A trapped particle with a non-parabolic dispersion

(a) A particle on the line has the energy K + x², with ħ = 1 and K = p⁶/4 + 2p³, where p is its momentum. Enclose its lowest level, written E₀.
(b) As in (a), with K = p⁶ + 2p³.

Bounds are rounded outwards (lower ones down, upper ones up). Gaps and percentages come from the rounded numbers as printed.

(a) In momentum space the trap acts as the kinetic energy and K as the potential. Renaming p as x gives H = −d²/dx² + V. Here V = x⁶/4 + 2x³.

For real W(x), integrating ‖ψ′ + Wψ‖² by parts gives H = A†A + U, with A = d/dx + W and U = V + W′ − W². As A†A ≥ 0, E₀ ≥ inf U, and a number lies under U if the difference can be written with no negative term.

With W = ax³, U = (1/4 − a²)x⁶ + 2x³ + 3ax², and inf U is largest near a = 0.216. For W = x³/4,
  W′ = 3x²/4 and W² = x⁶/16
  U = 3x⁶/16 + 2x³ + 3x²/4
  U + 175/54 = 3x⁶/16 + 2x³ + 3x²/4 + 175/54 = (x + 5/3)²[(x − 2/3)²[(3/16)(x − 1)² + 19/24] + 11/18] + (13/48)(x + 10/9)² ≥ 0
so E₀ ≥ −175/54 > −3.25.

With W = bx³ + a, U = (1/4 − b²)x⁶ + (2 − 2ab)x³ + 3bx² − a², and inf U is largest near a = 1.08 and b = 0.438. For W = 11x³/25 + 27/25,
  W′ = 33x²/25 and W² = 121x⁶/625 + 594x³/625 + 729/625
  U = 141x⁶/2500 + 656x³/625 + 33x²/25 − 729/625
  U + 7/6 = (141/2500)x²(x² − 8/3)² + (188/625)x²(x + 82/47)² + 293x²/88125 + 1/3750 ≥ 0
so E₀ ≥ −7/6 > −1.17.

With W = kx³ + bx + a, U = (1/4 − k²)x⁶ − 2bkx⁴ + (2 − 2ak)x³ + (3k − b²)x² − 2abx + b − a², and inf U is largest near a = 0.796, b = −0.325 and k = 0.500. For W = x³/2 − 5x/16 + 13/16,
  W′ = 3x²/2 − 5/16 and W² = x⁶/4 − 5x⁴/16 + 13x³/16 + 25x²/256 − 65x/128 + 169/256
  U = 5x⁴/16 + 19x³/16 + 359x²/256 + 65x/128 − 249/256
  U + 26/25 = (5/16)(x² + 19x/10 + 2/5)² + (31/1280)(x + 21/31)² + 309/49600 ≥ 0
so E₀ ≥ −26/25 = −1.04.

Upper bound. The mean energy of any trial state is at least E₀. Take ψ = φ = e^(−(x + 1)²), so that ψ′/φ = −2x − 2. Averaging over the normalized φ², x is Gaussian with mean −1 and variance 1/4, so ⟨x⟩ = −1, ⟨x²⟩ = 5/4, ⟨x³⟩ = −7/4 and ⟨x⁶⟩ = 499/64. Then
  kinetic = ⟨4x² + 8x + 4⟩ = 5 − 8 + 4 = 1
  potential = ⟨x⁶/4 + 2x³⟩ = 499/256 − 7/2 = −397/256
and E₀ ≤ 1 − 397/256 = −141/256 < −0.55.

So −1.04 ≤ E₀ ≤ −0.55, a gap of 16% of the zero-point energy (3.06). Numerically (uncertified) E₀ ≈ −0.938. On the same scale the lower bounds −3.25, −1.17 and −1.04 miss it by 76%, 7.6% and 3.3%, and the upper by 13%.

(b) Here V = x⁶ + 2x³.

With W = ax³, U = (1 − a²)x⁶ + 2x³ + 3ax², and inf U is largest near a = 0.424. For W = x³/2,
  W′ = 3x²/2 and W² = x⁶/4
  U = 3x⁶/4 + 2x³ + 3x²/2
  U = x²(x + 1)²[(3/4)(x − 1)² + 1/2] + x²(x + 1/2)² ≥ 0
so E₀ ≥ 0.

With W = bx³ + ax, U = (1 − b²)x⁶ − 2abx⁴ + 2x³ + (3b − a²)x² + a, and inf U is largest near a = 0.319 and b = 0.688. For W = 5x³/8 + x/4,
  W′ = 15x²/8 + 1/4 and W² = 25x⁶/64 + 5x⁴/16 + x²/16
  U = 39x⁶/64 − 5x⁴/16 + 2x³ + 29x²/16 + 1/4
  U − 1/4 = 39x⁶/64 − 5x⁴/16 + 2x³ + 29x²/16 = x²(x + 1)²[(39/64)(x − 1)² + 185/224] + (9/112)x²(x + 13/6)² ≥ 0
so E₀ ≥ 1/4 = 0.25.

Upper bound. Take ψ = φ = e^(−(x + 1/4)²), so that ψ′/φ = −2x − 1/2. Averaging over the normalized φ², x is Gaussian with mean −1/4 and variance 1/4, so ⟨x⟩ = −1/4, ⟨x²⟩ = 5/16, ⟨x³⟩ = −13/64 and ⟨x⁶⟩ = 1741/4096. Then
  kinetic = ⟨4x² + 2x + 1/4⟩ = 5/4 − 1/2 + 1/4 = 1
  potential = ⟨x⁶ + 2x³⟩ = 1741/4096 − 13/32 = 77/4096
and E₀ ≤ 1 + 77/4096 = 4173/4096 < 1.02.

So 0.25 ≤ E₀ ≤ 1.02, a gap of 41% of the zero-point energy (1.87). Numerically (uncertified) E₀ ≈ 0.866. On the same scale the lower bounds 0.00 and 0.25 miss it by 46% and 33%, and the upper by 8.2%.